The first gap of a non-separable two-dimensional optical lattice, without searching the zone

An atom in the infinite continuum has H = −(∂x² + 1.5∂y²) + V, of period 2π in each coordinate, with

V = −2 C₁ − 3 C₂ − C₃ + 0.8 C₄ + C₅
C₁ = cos x
C₂ = cos y
C₃ = cos x cos y
C₄ = cos 2y
C₅ = cos 2x cos y

All quantities are dimensionless, and Eₙ(k) is the nth Bloch level. Bound Δ = min E₂(k) − max E₁(k).

Bounds are rounded outwards (lower ones down, upper ones up). Percentages and bounds on Δ come from the printed numbers.

First compare with separable potentials. For factors in [−1, 1], a product falls short of 1 by at most the sum of their shortfalls, and is at most the mean of their squares. Both bounds are exact at the origin:

−1 + cos x + cos y ≤ C₃ ≤ 1/2 + (1/4) cos 2x + (1/4) cos 2y
−1 + cos 2x + cos y ≤ C₅ ≤ 1/2 + (1/4) cos 4x + (1/4) cos 2y
V ≥ V₋ = −1.5 − 2 cos x + 0.75 cos 2x − 2 cos y + 0.55 cos 2y
V ≤ V₊ = 1.5 − 3 cos x + 0.25 cos 4x − 4 cos y + 1.05 cos 2y

Their bands are sums of one-dimensional bands, whose edges are periodic or antiperiodic levels. Leaving out the constants:

axis | V₋: band 1 starts above | V₋: band 2 starts above | V₊: band 1 ends below
x | −0.890 | 0.271 | −1.835
y | −0.787 | 0.749 | −2.028

So E₁ ≤ 1.5 − 1.835 − 2.028 = −2.363 and, exciting along x, E₂ ≥ −1.5 + 0.271 − 0.787 = −2.016. That proves Δ ≥ 0.347.

Next put walls at x, y = ±π. Every Bloch state is allowed by free (Neumann) walls, and every state within hard (Dirichlet) walls obeys any Bloch condition. So at all k, E₂ is at least the second free level N₂, and E₁ at most the first hard level D₁. The box's states separate by parity. Term by term V ≥ −(2×1 + 3×1 + 1×1 + 0.8×1 + 1×1) = −7.8, and subdividing the cell proves V ≥ v = −4.33.

The factor cosⁿ(x/2) vanishes on the walls, and has ⟨−∂x²⟩ = n²/(8n − 4) and ⟨cos hx⟩ = n!²/[(n − h)!(n + h)!]. The product with n = 3 and 3 has kinetic energy 9/20 + 27/40, and ⟨C₁⟩ = 3/4, ⟨C₂⟩ = 3/4, ⟨C₃⟩ = 9/16, ⟨C₄⟩ = 3/10 and ⟨C₅⟩ = 9/40. So D₁ ≤ −2.722, which with the bound from V₋ gives Δ ≥ 0.706.

N₂ is the least of the second all-even free level and the other parities' lowest ones. To see how one is bounded, take the lowest that is odd only in x.

function | kinetic energy t | mean square
f₁ = sin(x/2) | 0.25 | 1/2
f₂ = sin(x/2) cos y | 1.75 | 1/4
f₃ = sin(3x/2) | 2.25 | 1/2
f₄ = sin(3x/2) cos y | 3.75 | 1/4
f₅ = sin(5x/2) | 6.25 | 1/2
f₆ = sin(x/2) cos 2y | 6.25 | 1/4
f₇ = sin(5x/2) cos y | 7.75 | 1/4
f₈ = sin(3x/2) cos 2y | 8.25 | 1/4
f₉ = sin(5x/2) cos 2y | 12.25 | 1/4
f₁₀ = sin(x/2) cos 3y | 13.75 | 1/4

C₁f₁ = −(1/2) f₁ + (1/2) f₃
C₂f₁ = f₂
C₃f₁ = −(1/2) f₂ + (1/2) f₄
C₄f₁ = f₆
C₅f₁ = −(1/2) f₄ + (1/2) f₇
Vf₁ = f₁ − 2.5 f₂ − f₃ − f₄ + 0.8 f₆ + 0.5 f₇
C₁f₂ = −(1/2) f₂ + (1/2) f₄
C₂f₂ = (1/2) f₁ + (1/2) f₆
C₃f₂ = −(1/4) f₁ + (1/4) f₃ − (1/4) f₆ + (1/4) f₈
C₄f₂ = (1/2) f₂ + (1/2) f₁₀
C₅f₂ = −(1/4) f₃ + (1/4) f₅ − (1/4) f₈ + (1/4) f₉
Vf₂ = −1.25 f₁ + 1.4 f₂ − 0.5 f₃ − f₄ + 0.25 f₅ − 1.25 f₆ − 0.5 f₈ + 0.25 f₉ + 0.4 f₁₀

Orthogonal to f₁ and f₂, H ≥ t + v ≥ 2.25 − 4.33 = −2.08. So E = −2.74 is a lower bound if the Schur complement of H − E on f₁ and f₂ is nonnegative. Each other function lowers that by at most the product of its couplings over t + v − E, which leaves 1/2 × [[a, b], [b, c]], with
a = 3.99 − 1/0.66 − 0.5/2.16 − 0.32/4.66 − 0.125/6.16 ≥ 2.154
c = 2.945 − 0.25/0.66 − 0.5/2.16 − 0.84375/4.66 − 0.125/6.66 − 0.03125/10.66 − 0.08/12.16 ≥ 2.125
|b| = |−1.25 − 0.5/0.66 − 0.5/2.16 + 0.5/4.66| ≤ 2.132
As a > 0 and ac ≥ b², this level is at least −2.74. That is no better than the −2.016 from V₋.

In large bases of sines and cosines, Ritz's method and a Schur complement, with V ≥ −4.33 on the omitted functions, give:

walls | first function | its energy | lowest level | second level
free | 1 | 0 | [−2.772, −2.771] | [0.383, 0.384]
free | sin(y/2) | 1.875 | [−0.612, −0.611] | –
free | sin(x/2) | 1.25 | [−1.26526, −1.26525] | –
free | sin(x/2) sin(y/2) | 2.875 | [0.991, 0.992] | –
hard | cos(x/2) cos(y/2) | −2.125 | [−2.76019, −2.76018] | –

So N₂ ≥ −1.26526, from the sin(x/2) level, D₁ ≤ −2.76018, and Δ ≥ 1.49492. Conversely, E₂ ≤ −1.26525 at k = (1/2, 0) and E₁ ≥ −2.76019 at (1/2, 1/2), so Δ ≤ 1.49494. Reflected in the walls, a box's states are Bloch states, and here the walls lose nothing within the precision. Smaller bases, with at least one function for each level, fall short of that upper bound on Δ as follows.

kinetic energy up to | free functions | N₂ ≥ | D₁ ≤ | Δ ≥ | relative shortfall | time
1 | 5 | −3.43 | −2.12 | −1.31 | 188% | 16 ms
2.5 | 10 | −2.67 | −2.12 | −0.55 | 137% | 33 ms
5 | 17 | −1.38 | −2.72 | 1.34 | 10% | 17 ms
10 | 33 | −1.2662 | −2.7587 | 1.4925 | 0.16% | 30 ms
20 | 60 | −1.26530 | −2.76011 | 1.49481 | 0.0087% | 65 ms

Moving one pair of walls to 0 and 2π gives N₂ ≥ −2.769 and D₁ ≤ −1.258 for x; N₂ ≥ −2.764 and D₁ ≤ −0.606 for y. Each of these fails to separate the bands.